29 particles with the logarithmic repulsion −ln r in a periodic 2D cell

29 identical classical particles lie in a periodic cell of area 29, which is a square. They and their images interact by v(r) = −ln r, in a uniform neutralizing background. Enclose e₀, the least value of the energy per particle e.

Bounds, including those on the frustration, are rounded outwards (lower ones down, upper ones up). Gaps come from the printed bounds.

The edges are 5.385, 5.385, and the wave exp(2πik·x) with indices (n₁ n₂) has k² = q/29, where q = n₁² + n₂². Take Ewald's split v = s + w with s = ½E₁(πr²), and let a hat denote the Fourier transform. Then e = b + ½ Σ s(r) + ½ Σ m ŵ(k). The first sum is over a particle's partners and images, averaged over particles, and the second over k ≠ 0, with m = |Σ exp(2πik·x)|²/841. The constant is b = [−ŝ(0) − w(0)]/2 = −0.680486. Both sums are nonnegative, so e₀ ≥ −0.6805.

A Bravais lattice fits if its reciprocal basis has integer indices with determinant ±29. The best found are:
basis | q | first three r (partners) | ½ Σ s | ½ Σ m ŵ | e, at most
(2 −5) (5 2) | 29, 29 | 1 (4), 1.414 (4), 2 (4) | 0.01117 | 0.01405 | −0.65526
(1 5) (6 1) | 26, 37 | 0.947 (2), 1.13 (2), 1.189 (2) | 0.011238 | 0.014216 | −0.65503
(4 3) (3 −5) | 25, 34 | 0.928 (2), 1.083 (2), 1.352 (2) | 0.01257 | 0.01606 | −0.65185
(1 4) (7 −1) | 17, 50 | 0.766 (2), 1.313 (2), 1.45 (2) | 0.0310 | 0.0436 | −0.6058
The best of 304 numerical descents is lower by 0.00254. A particle's nearest partners average 0.55 at 0.95, 0.55 at 1.00–1.02, 0.28 at 1.04, 3.66 at 1.06–1.11, 0.28 at 1.15–1.16 and 0.28 at 1.24, and its verified energy gives e₀ ≤ −0.65780.

Following Delsarte and Yudin, move a function g(x) = Σ g_k cos(2πk·x)/29 from the first sum to the second. Both stay nonnegative if g lies below s summed over images and g_k ≥ −ŵ(k), and the bound rises by [g₀ − g(0)]/2. Linear programs find g, and Taylor bounds on boxes prove the inequality. Gaps are relative to the 0.0227 between b and the upper bound. Unused waves have g_k = 0, so their ½ Σ m ŵ is dropped, which is listed for the best trial on the same scale. The relaxed (dual) optimum can give an unused wave an impossible m ≤ −0.002, and the first with k² < 5.5 is named.
q up to | waves | lower bound | gap | dropped | violated | seconds
9 | 28 | −0.6791 | 94% | 54% | m(3 1) = −0.39 | 0.1
18 | 60 | −0.6735 | 69% | 52% | m(4 2) = −0.30 | 0.1
32 | 100 | −0.6716 | 61% | 12% | m(5 4) = −0.14 | 0.5
64 | 196 | −0.66051 | 12% | under 0.1% | m(7 4) = −0.17 | 0.3
97 | 300 | −0.66016 | 10% | under 0.1% | m(7 7) = −0.017 | 0.8
146 | 464 | −0.66015 | 10% | under 0.1% | m(12 2) = −0.030 | 0.8
So −0.66015 ≤ e₀ ≤ −0.65780.

Some waves of the best certificate, with m averaged over those related by symmetry (uncertified; 0 means zero within the solvers' tolerance):
indices | number | q | k | ŵ | ŵ + g_k | m, relaxed | m, trial
(1 0) | 4 | 1 | 0.186 | 4.14 | 4.13 | 0 | 7×10⁻⁷
(1 1) | 4 | 2 | 0.263 | 1.86 | 1.84 | 0 | 1×10⁻⁵
(2 0) | 4 | 4 | 0.371 | 0.748 | 0.728 | 0 | 2×10⁻⁸
(2 2) | 4 | 8 | 0.525 | 0.243 | 0.220 | 0 | 0.00071
(4 0) | 4 | 16 | 0.743 | 0.0510 | 0.0321 | 0 | 0
(4 1) | 8 | 17 | 0.766 | 0.0430 | 0.0251 | 0 | 2×10⁻⁸
(3 3) | 4 | 18 | 0.788 | 0.0365 | 0.0190 | 0 | 0.0074
(4 2) | 8 | 20 | 0.830 | 0.0264 | 0.0110 | 0 | 3×10⁻⁵
(4 3) | 8 | 25 | 0.928 | 0.0123 | 0.0019 | 0 | 0.0067
(5 0) | 4 | 25 | 0.928 | 0.0123 | 0.0015 | 0 | 9×10⁻⁹
(5 1) | 8 | 26 | 0.947 | 0.0106 | 0.00095 | 0 | 0.00043
(5 2) | 8 | 29 | 1.000 | 0.00688 | 0 | 0.11 | 0.15
(4 4) | 4 | 32 | 1.050 | 0.00450 | 0 | 0.14 | 0.52
(5 3) | 8 | 34 | 1.083 | 0.00341 | 0 | 0.34 | 0.045
(6 0) | 4 | 36 | 1.114 | 0.00260 | 0 | 0.42 | 0.0012
(6 1) | 8 | 37 | 1.130 | 0.00227 | 0 | 0.036 | 0.21
(6 2) | 8 | 40 | 1.174 | 0.00151 | 0.00056 | 0 | 0.027
(5 4) | 8 | 41 | 1.189 | 0.00133 | 0.00073 | 0 | 0.00068
(6 3) | 8 | 45 | 1.246 | 0.000783 | 0.0011 | 0 | 3×10⁻⁵
(7 0) | 4 | 49 | 1.300 | 0.000466 | 0.0014 | 0 | 0.0018
(5 5) | 4 | 50 | 1.313 | 0.000410 | 0.0011 | 0 | 0.0066
Over all waves, and from unrounded values, the trial's ½ Σ (ŵ + g_k) m is 57% of the gap, with 13% from (2 2), and its pairs' s − g is the rest.

The infinite triangular crystal has e = −0.660559. This cell provably frustrates it, by between 0.00040 and 0.0028 per particle.